A Landau-level droplet of eight spin-polarized fermions at L = 67 with V₁ and V₃ repulsion: bounds from smaller clusters

Eight spin-polarized fermions in the plane are restricted to one Landau level, with orbitals of angular momentum 0, 1, 2, … and total angular momentum L = 67, which leaves 8,588 states. A pair of relative angular momentum m (odd) has the energy V_m = 1 at m = 1, 0.5 at m = 3 and 0 beyond. Bound the least interaction energy E.

Bounds are rounded outwards (lower ones down, upper ones up), the certificate's constant down, and the first term of each S(x) up. Gaps come from the printed numbers.

The energy is Σ V_m n_m, where n_m ≥ 0 is the mean number of pairs with that m, so conditions on the n_m bound it from below. The m of the 28 pairs sum to 8/2 times the part of L that isn't in the centre of mass, so Σ m n_m ≤ 8·67/2 = 268, a mean m ≤ 67/7. That allows n₅ = 28, so it gives only E ≥ 0.

The guiding-centre structure factor at wave number √x is a mean square. Averaged over directions, that says S(x) = 4 exp(x/2) + Σ n_m L_m(x) ≥ 0, with Laguerre's L_m. With the first term rounded up, that optimum has S(0.7) ≈ 5.68 + 28·(−0.573) ≈ −10.4. Imposing it at 19 points up to x = 5 gives 1.20, at n₁ ≈ 1.20, n₅ ≈ 16.15, n₁₅ ≈ 1.45, n₁₇ ≈ 5.25 and n₁₉ ≈ 3.95 (rounded afterwards). The rounded certificate is V_m ≥ 0.5263 − 0.02765 m + 0.8627 L_m(0.4) + 0.2643 L_m(1) + 0.005451 L_m(4) for m = 1, 3, …, 67, so E ≥ 28·0.5263 − 0.02765·268 − 0.8627·4.89 − 0.2643·6.6 − 0.005451·29.56 ≥ 1.20.

Clusters give another bound. Let e_k(M) be the least energy of k particles with angular momentum M. Any k of the eight have the same energy per pair as the whole, and a mean internal M ≤ 67(k − 1)/7, so the lower convex hull of e_k over all M ≤ 67 bounds that energy. Only M near the mean are listed, but the hull also takes in the others, bounded by diagonalization or by the hull for k − 1.
k = 3, mean M ≤ 134/7: the bound on e₃(15) is already 0, so there is no gain.
k = 4, mean M ≤ 201/7: for M = 24 to 33, e₄ ≥ 0.3893, 0.3893, 0.1125, 0.1125, 0.1092, 0.1092, 0, 0, 0, 0. The hull rests on M = 26 and 30, so E ≥ (28/6)·[(9/28)·0.1125 + (19/28)·0] ≥ 0.16.

From above, the best single configuration, in the orbitals 0, 4, 8, 9, 10, 11, 12, 13, has n₁, n₃, …, n₁₅ ≈ 3.56, 3.61, 4.41, 3.15, 1.99, 1.87, 1.86, 1.79 and, from all its unrounded n_m, E ≤ 5.37. Diagonalization gives 2.40, 3.14, 6.11, 3.58, 2.38, 1.81, 1.56, 1.40 and E ≤ 3.98.
bound | largest matrix | E ≥ | gap/3.98 | time
pairs | 1 | 0.00 | 100% | –
pairs and S(x) | 1 | 1.20 | 70% | 0.1 s
k = 3 | 48 | 0.00 | 100% | 20 ms
k = 4 | 225 | 0.16 | 96% | 40 ms

For L = 64 to 69, the best of these methods, rerun at each L (reaching k = 5, 4, 4, 4, 4 and 4, with clusters capped at 1,600 states), put E in [1.77, 4.23], [1.42, 4.23], [1.31, 4.14], [1.20, 3.98], [1.09, 3.98], [0.98, 3.81].